The form factor and mean inverse square radius of an electron screened by a frozen 1s cloud, for l = 1

One particle moves in the 3D continuum with H = −½∇² + V, where V = −7/r + (−1/r − 15/2) exp(−15r). Its lowest state with angular momentum l = 1 is ψ, with energy E₀. Enclose the form factor F = ⟨sin(qr)/(qr)⟩ at q = 2 and the mean inverse square radius ⟨1/r²⟩, using trial functions that are r exp(−κr) times a polynomial of n terms. Bounds are rounded outwards. Widths are taken from the printed bounds; other table entries, intermediate steps and diagnostics use unrounded values.

The bound τ is rounded up, except where it multiplies another number. The table's energies E and the margin after “within” are rounded up too.

The cloud's potential is positive, so V ≥ −8/r, and the second l = 1 level is at least that Coulomb problem's, β = −32/9.

Take the radial trial function φ = g = r exp(−11r/3). Averages over the density g²r² are [rᵏ exp(−μr)] = (644204/729)(k + 4)!/(22/3 + μ)^(k + 5). Hφ = hg, with h = 1/(3r) − 121/18 + (−1/r − 15/2) exp(−15r). So E = [h] ≈ 11/18 − 121/18 − 0.02131243 − 0.02862864 ≈ −6.1611, and [h²] ≈ 38.0206, which before rounding leaves the variance σ² ≈ 0.062051. By Temple and Eckart, φ's angle to ψ has tan θ ≤ τ = σ/(β − E) = 0.24910/2.6055 ≈ 0.09561.

Expanding ⟨ψ|A|φ⟩ about either state shows that their means differ by at most τ(Δ + Δ_ψ), where Δ and Δ_ψ are the standard deviations of A in φ and ψ. For A = sin(2r)/(2r), φ has ⟨A⟩ ≈ 0.6947 and ⟨A²⟩ ≈ 0.53263, so Δ = 0.2236. The gap limits ψ's spread: Aψ's excited part has the energy ½⟨A′²⟩, so Δ_ψ² ≤ ⟨A′²⟩/(2(β − E)) ≤ 0.4381², as |A′| ≤ 1. So ⟨A⟩ ≤ 0.6947 + 0.09561×(0.2236 + 0.4381) ≈ 0.7580, and likewise ⟨A⟩ ≥ 0.631.

For A = 1/r², Hardy's inequality for l = 1 gives A ≤ 8T/9. For l = 1, the kinetic energy T obeys T/2 − 8/r ≥ −16, so T ≤ 2(H + 16). The error δ = φ − ψ cos θ has ‖δ‖² ≤ τ²/(1 + τ²) = 0.00906 and, by Temple, ⟨δ|H − E₀|δ⟩ = E − E₀ ≤ σ²/(β − E) = 0.02382. So ⟨δ|T|δ⟩ ≤ 2(0.0238 + 0.00906×9.839) ≈ 0.226. In φ, ⟨A⟩ = 121/27 ≈ 4.481, and since √⟨A⟩ is a norm, cos θ √⟨A⟩ in ψ is within 0.449 of 2.117. That gives [2.78, 6.64].

Each row takes the round κ with the least τ, in a range set by a numerical estimate of ⟨r⟩, with round coefficients up to n = 2 and Ritz vectors beyond, all evaluated in exact rationals. The times leave out the search:
n | κ | ms | E | σ | τ | F in φ | in ψ | ⟨1/r²⟩ in φ | in ψ
1 | 11/3 | 0.7 | −6.16105 | 0.249 | 0.0957 | 0.6947 | [0.631, 0.758] | 4.481 | [2.78, 6.64]
2 | 7/2 | 0.9 | −6.16630 | 0.207 | 0.0794 | 0.6868 | [0.634, 0.740] | 4.336 | [2.92, 6.07]
3 | 13/3 | 3 | −6.16861 | 0.0736 | 0.0282 | 0.6768 | [0.657, 0.696] | 4.214 | [3.68, 4.78]
4 | no smaller τ found | – | – | – | – | – | – | – | –
6 | 5 | 5 | −6.16884 | 0.0277 | 0.0107 | 0.6759 | [0.668, 0.684] | 4.210 | [4.00, 4.42]
8 | 5 | 8 | −6.16885 | 0.00288 | 0.00111 | 0.6759 | [0.6751, 0.6767] | 4.210 | [4.188, 4.232]
12 | 13/2 | 19 | −6.16885 | 0.000407 | 0.000156 | 0.67589 | [0.67578, 0.67600] | 4.2098 | [4.2068, 4.2129]

The last intervals are 0.033% and 0.14% of their middles wide. Finite differences (uncertified) give F = 0.6759 and ⟨1/r²⟩ = 4.210, and the rest of the spectrum from −2.74, so β keeps 76% of the gap. The worked φ's true tan θ is 0.041, against 0.096. For F, the true Δ_ψ is 0.235, against the last row's bound of 0.438.